Superlattice of three kinds of layer, with ε₁, ε₂, ε₃, ε₄, ε₅, ε₆, ε₇ and ε₈

An infinite stack has layers of kinds A, B and C. A bracket is 1 if the layers that end at i match it, forwards or backwards, and 0 otherwise, where a dot matches any layer. The energy is the sum over i of w = ε₁[B] + ε₂[AB] + ε₃[AC] + ε₄[BC] + ε₅[B.B] + ε₆[B.C] + ε₇[BAC] + ε₈[C.C]. Bound the least energy per layer, E₀, over all sequences, for (ε₁, ε₂, ε₃, ε₄, ε₅, ε₆, ε₇, ε₈) = (2, −3, −2, −5, 3, −3, −2, 3), (−4, 2, −3, −2, 2, 1, 1, −2) and (1, −2, 2, 1, 2, −1, 2, 1).

A sequence is a walk v → v′ on 9 states, the last two symbols, and w(x) is the cost of appending x. For any function u, u(v′) − u(v) telescopes, so E₀ ≥ min [w + u(v′) − u(v)] over all steps. Any cycle's mean cost is an upper bound, and the best u reaches the minimum mean cycle.

For (2, −3, −2, −5, 3, −3, −2, 3), no step is cheaper than appending C to BB, so E₀ ≥ −5 − 3 = −8. Howard's policy iteration chooses one step p from each state, at first the cheapest. It keeps the best cycle, reroutes the states that miss it, and solves u(v) = w − (cycle mean) + u(v′) along p. The next round takes the steps of least w + u(v′). The table gives each round's p, after rerouting, and its u.

v | w(A) | w(B) | w(C) | p₁ | u₁ | p₂ | u₂ | p₃ | u₃
AA | 0 | −1 | −2 | C | 7/3 | B | 13/2 | B | 25/7
AB | −3 | 2 | −5 | C | −7/3 | C | 3 | C | 0
AC | −2 | −3 | 0 | B | 0 | A | 4 | A | 8/7
BA | 0 | 2 | −7 | C | −8/3 | C | 3/2 | C | −9/7
BB | −3 | 5 | −8 | C | −16/3 | C | 0 | C | −3
BC | −2 | 0 | −3 | C | −5/3 | C | 7/2 | C | 3/7
CA | 0 | −6 | 1 | B | −4 | B | 3/2 | B | −10/7
CB | −3 | −1 | −2 | A | −4/3 | B | 7/2 | A | 2/7
CC | −2 | −6 | 3 | B | −3 | B | 2 | B | −8/7

Gaps are relative to the full range of the energy per layer, from the minimum to the maximum mean cycle, 67/7.
Round 1: repeating (BAC) gives E₀ ≤ −13/3. The worst step, AC → CA, gives E₀ ≥ −2 − 4 = −6, a gap of 17%.
Round 2: repeating (CCBB) gives E₀ ≤ −9/2. The worst step, CB → BA, gives E₀ ≥ −3 + 3/2 − 7/2 = −5, a gap of 5.2%.
Round 3: repeating (CCBACAB) gives E₀ ≤ −32/7. Take u = u₃. Then no excess Δ = w + u(v′) − u(v) + 32/7 is negative:

v | u | Δ(A) | Δ(B) | Δ(C)
AA | 25/7 | 32/7 | 0 | 1/7
AB | 0 | 2/7 | 25/7 | 0
AC | 8/7 | 0 | 5/7 | 16/7
BA | −9/7 | 66/7 | 55/7 | 0
BB | −3 | 23/7 | 67/7 | 0
BC | 3/7 | 5/7 | 31/7 | 0
CA | −10/7 | 67/7 | 0 | 57/7
CB | 2/7 | 0 | 2/7 | 19/7
CC | −8/7 | 16/7 | 0 | 53/7

Δ vanishes along AC → CA → AB → BC → CC → CB → BA → AC, which repeats (ABCCBAC), so E₀ = (2ε₁ + 2ε₂ + 2ε₃ + 2ε₄ + 4ε₆ + 2ε₇)/7 = −32/7. No other cycle ties. A cheapest fault, …(ABCCBAC) ABAC (ABCCBAC)…, pays 2/7 on AB → BA. Now vary ε₂ alone. As E₀ is concave, certificates at the crossings and limits (not shown) prove the whole table.

a ground state | E₀ | range
(AB) | (5 + 2ε₂)/2 | ε₂ ≤ −11
(ABAC) | (ε₂ − 6)/2 | −11 ≤ ε₂ ≤ −10/3
(ABCCBAC) | (2ε₂ − 26)/7 | −10/3 ≤ ε₂ ≤ −11/4
(BBCC) | −9/2 | ε₂ ≥ −11/4

For (−4, 2, −3, −2, 2, 1, 1, −2), no step is cheaper than appending B to AC, so E₀ ≥ −4 − 2 = −6.

v | w(A) | w(B) | w(C) | p₁ | u₁ | p₂ | u₂
AA | 0 | −2 | −3 | C | −1 | C | 3/2
AB | 2 | −4 | −2 | C | 2 | C | 7/2
AC | −3 | −6 | 0 | B | −2 | B | 0
BA | 0 | 0 | −1 | C | 1 | C | 7/2
BB | 2 | −2 | −1 | C | 3 | C | 9/2
BC | −3 | −4 | 1 | B | 0 | A | 1
CA | 0 | 0 | −5 | C | −3 | C | −1/2
CB | 2 | −3 | −4 | C | 0 | C | 3/2
CC | −3 | −5 | −2 | B | −1 | A | 1

Gaps are relative to the full range, 11/2.
Round 1: repeating (BC) gives E₀ ≤ −4. The worst step, BC → CA, gives E₀ ≥ −3 − 3 = −6, a gap of 36%.
Round 2: repeating (BCAC) gives E₀ ≤ −9/2. Take u = u₂. Then no excess Δ = w + u(v′) − u(v) + 9/2 is negative:

v | u | Δ(A) | Δ(B) | Δ(C)
AA | 3/2 | 9/2 | 9/2 | 0
AB | 7/2 | 13/2 | 3/2 | 0
AC | 0 | 1 | 0 | 11/2
BA | 7/2 | 5/2 | 9/2 | 0
BB | 9/2 | 11/2 | 5/2 | 0
BC | 1 | 0 | 1 | 11/2
CA | −1/2 | 13/2 | 17/2 | 0
CB | 3/2 | 17/2 | 9/2 | 0
CC | 1 | 0 | 0 | 5/2

Δ vanishes along BC → CA → AC → CB → BC, which repeats (ACBC), so E₀ = (ε₁ + 2ε₃ + 2ε₄ + 2ε₈)/4 = −9/2. No other cycle ties. A cheapest fault, …(ACBC) BC (ACBC)…, pays 1 on BC → CB. Now vary ε₈ alone.

a ground state | E₀ | range
(C) | ε₈ | ε₈ ≤ −7
(ACBC) | (ε₈ − 7)/2 | −7 ≤ ε₈ ≤ 1
(ACBBC) | (ε₈ − 16)/5 | 1 ≤ ε₈ ≤ 8/3
(BBC) | −8/3 | ε₈ ≥ 8/3

For (1, −2, 2, 1, 2, −1, 2, 1), no step is cheaper than appending A to AB, so E₀ ≥ −2.

v | w(A) | w(B) | w(C) | p₁ | u₁
AA | 0 | −1 | 2 | B | 0
AB | −2 | 1 | 1 | A | 0
AC | 2 | 2 | 0 | C | 3
BA | 0 | 1 | 3 | A | 1
BB | −2 | 3 | 0 | A | 0
BC | 2 | 4 | −1 | C | 2
CA | 0 | 0 | 3 | A | 1
CB | −2 | 0 | 2 | A | 0
CC | 2 | 1 | 1 | B | 2

Round 1: repeating (BAA) gives E₀ ≤ −1. Take u = u₁. Then no excess Δ = w + u(v′) − u(v) + 1 is negative:

v | u | Δ(A) | Δ(B) | Δ(C)
AA | 0 | 1 | 0 | 6
AB | 0 | 0 | 2 | 4
AC | 3 | 1 | 0 | 0
BA | 1 | 0 | 1 | 6
BB | 0 | 0 | 4 | 3
BC | 2 | 2 | 3 | 0
CA | 1 | 0 | 0 | 6
CB | 0 | 0 | 1 | 5
CC | 2 | 2 | 0 | 2

Δ vanishes along AB → BA → AA → AB, which repeats (AAB), so E₀ = (ε₁ + 2ε₂)/3 = −1. No other cycle ties. A cheapest fault, …(AAB) AB (AAB)…, pays 1 on BA → AB. Now vary ε₄ alone.

a ground state | E₀ | range
(BC) | 2 + ε₄ | ε₄ ≤ −6
(BCC) | 2ε₄/3 | −6 ≤ ε₄ ≤ −3
(BBCC) | (ε₄ − 1)/2 | −3 ≤ ε₄ ≤ −1
(AAB) | −1 | ε₄ ≥ −1